A dilute two-dimensional Bose gas with a hard core and three repulsive steps

Spinless bosons fill the plane, with ħ = mass = 1 and a pair potential v(r) that is infinite for r < 0.3, 16 up to r = 0.5, 9 up to r = 0.6, 4 up to r = 1 and 0 beyond. We bound the ground-state energy per particle, e, in the thermodynamic limit, at the densities n = 0.002, n = 2×10⁻⁸, n = 2×10⁻¹⁸ and n = 10⁻⁴⁵.

Bounds on e are rounded outwards (lower ones down, upper ones up), and the gaps between them come from the printed numbers. Each k² is rounded down.

Solve ∇²f = vf outwards, with I₀(κr) and K₀(κr), κ = √v: κ = 4 gives f′/f = 4.946 at r = 0.5, κ = 3 gives f′/f = 3.438 at r = 0.6 and κ = 2 gives f′/f = 1.756 at r = 1. Matching ln(r/a) gives the scattering length a = exp(−1/1.756) = 0.5658. Energies marked * are in units of the dilute limit, 2πn/|ln na²|.

Dyson's lemma. If −∇²f + vf = k²f has f > 0 and f′ ≥ 0 up to R, then integrating along rays in the other particles' Voronoi cells gives H ≥ k²X/2, where X counts the particles with a neighbour within R. The others form a packing, so their share is at most 2/(√3 nR²) (Thue), and e ≥ k²(1 − share)/2.

From above, take such an f with f′(b) just above 0, scaled to 1 from b on. Its product over pairs has e = (n/2)∫g(v − ½∇²ln f) (Jackson–Feenberg). The bracket is nonnegative, and as f ≤ 1 the pair distribution obeys g ≤ f²/(1 − h)², with h = n∫(1 − f²). So e ≤ e₂/(1 − h)², where e₂ = (n/2)∫(f′² + vf²).

Quantity | n = 0.002 | n = 2×10⁻⁸ | n = 2×10⁻¹⁸ | n = 10⁻⁴⁵
na² | 0.000640 | 6.40×10⁻⁹ | 6.40×10⁻¹⁹ | 3.20×10⁻⁴⁶
R | 33 | 11000 | 1.1×10⁹ | 4.7×10²²
k² | 0.000546 | 1.8×10⁻⁹ | 8×10⁻²⁰ | 1.74×10⁻⁴⁷
packed share | 0.530 | 0.477 | 0.477 | 0.5227
e* ≥ | 0.0750 | 0.0706 | 0.0697 | 0.0692
b | 10 | 3000 | 3×10⁸ | 1.5×10²²
h | 0.1138 | 0.03383 | 0.01434 | 0.00690
e₂* | 1.3738 | 1.13055 | 1.05523 | 1.0193
e* ≤ | 1.7493 | 1.2112 | 1.0862 | 1.0336

Cells (Lieb–Yngvason). In Neumann cells of side ℓ, keep a share η of the kinetic energy, with gap Δ = ηπ²/(2ℓ²), and turn the rest into UX, with U = (1 − η)k²/2. In the constant state |0⟩ of p particles, let q be the chance that a pair is within R, and q₀ ≤ 1 its value without walls. Then ⟨X⟩ ≥ x = p(q/q₀)(1 − (1 − q₀)^(p−1)), and counting pairs gives ⟨X²⟩/⟨X⟩ ≤ w = min(p, p(p − 1)q[2 + (p − 2)(4q₀ + (p − 3)q)]/x). Since X ≥ X|0⟩⟨0|X/⟨X⟩, the cell's energy Eₚ is at least the smaller root of E² − (Δ + Uw)E + ΔUx, and E₁ = 0. If Eₚ ≥ μp − c up to a p at which Eₚ ≥ μp, superadditivity extends that to all p, and e ≥ μ − c/(nℓ²). The tables show a few p, and their x, w and Eₚ* use unrounded inputs.

n = 0.002: ℓ = 31, R = 11, k² = 0.00723 and η = 0.64 give Δ* = 1.92, U* = 0.762 and q = 0.2843. Take μ* = 0.1955.
p | 2 | 3 | 4
x | 0.5687 | 1.369 | 2.240
w | 2.000 | 3.000 | 4.000
Eₚ* | 0.2615 | 0.5477 | 0.7840
Eₚ* − μ*p | −0.1295 | −0.0388 | 0.002
The worst of all p ≤ 4 is p = 1, so e* ≥ 0.1955 − 0.1955/1.922, which certifies 0.0937.

n = 2×10⁻⁸: ℓ = 9900, R = 3100, k² = 2.64×10⁻⁸ and η = 0.54 give Δ* = 4.08, U* = 0.912 and q = 0.2310. Take μ* = 0.3033.
p | 2 | 4 | 6
x | 0.4619 | 2.006 | 3.785
w | 2.000 | 4.000 | 6.000
Eₚ* | 0.3071 | 1.131 | 1.822
Eₚ* − μ*p | −0.2995 | −0.0822 | 0.0022
The worst of all p ≤ 6 is p = 1, so e* ≥ 0.3033 − 0.3033/1.9602, which certifies 0.148.

n = 2×10⁻¹⁸: ℓ = 10⁹, R = 3.3×10⁸, k² = 9.44×10⁻¹⁹ and η = 0.35 give Δ* = 5.76, U* = 1.02 and q = 0.2522. Take μ* = 0.4000.
p | 2 | 4 | 6
x | 0.5044 | 2.109 | 3.878
w | 2.000 | 4.000 | 6.000
Eₚ* | 0.4013 | 1.485 | 2.407
Eₚ* − μ*p | −0.3987 | −0.115 | 0.007
The worst of all p ≤ 6 is p = 1, so e* ≥ 0.4000 − 0.4/2, which certifies 0.200.

n = 10⁻⁴⁵: ℓ = 5.2×10²², R = 1.3×10²², k² = 2.33×10⁻⁴⁶ and η = 0.35 give Δ* = 10.6, U* = 1.26 and q = 0.1566. Take μ* = 0.5068.
p | 2 | 6 | 9
x | 0.3133 | 3.182 | 5.930
w | 2.000 | 6.000 | 9.000
Eₚ* | 0.3279 | 2.768 | 4.572
Eₚ* − μ*p | −0.6857 | −0.2728 | 0.0108
The worst of all p ≤ 9 is p = 2, so e* ≥ 0.5068 − 0.6857/2.704, which certifies 0.253.

Result | n = 0.002 | n = 2×10⁻⁸ | n = 2×10⁻¹⁸ | n = 10⁻⁴⁵
e* ≥, cells reoptimized for Temple's Ux(Δ − Uw)/(Δ − Ux) | 0.0771 | 0.111 | 0.170 | 0.232
best gap/upper bound | 95% | 88% | 82% | 76%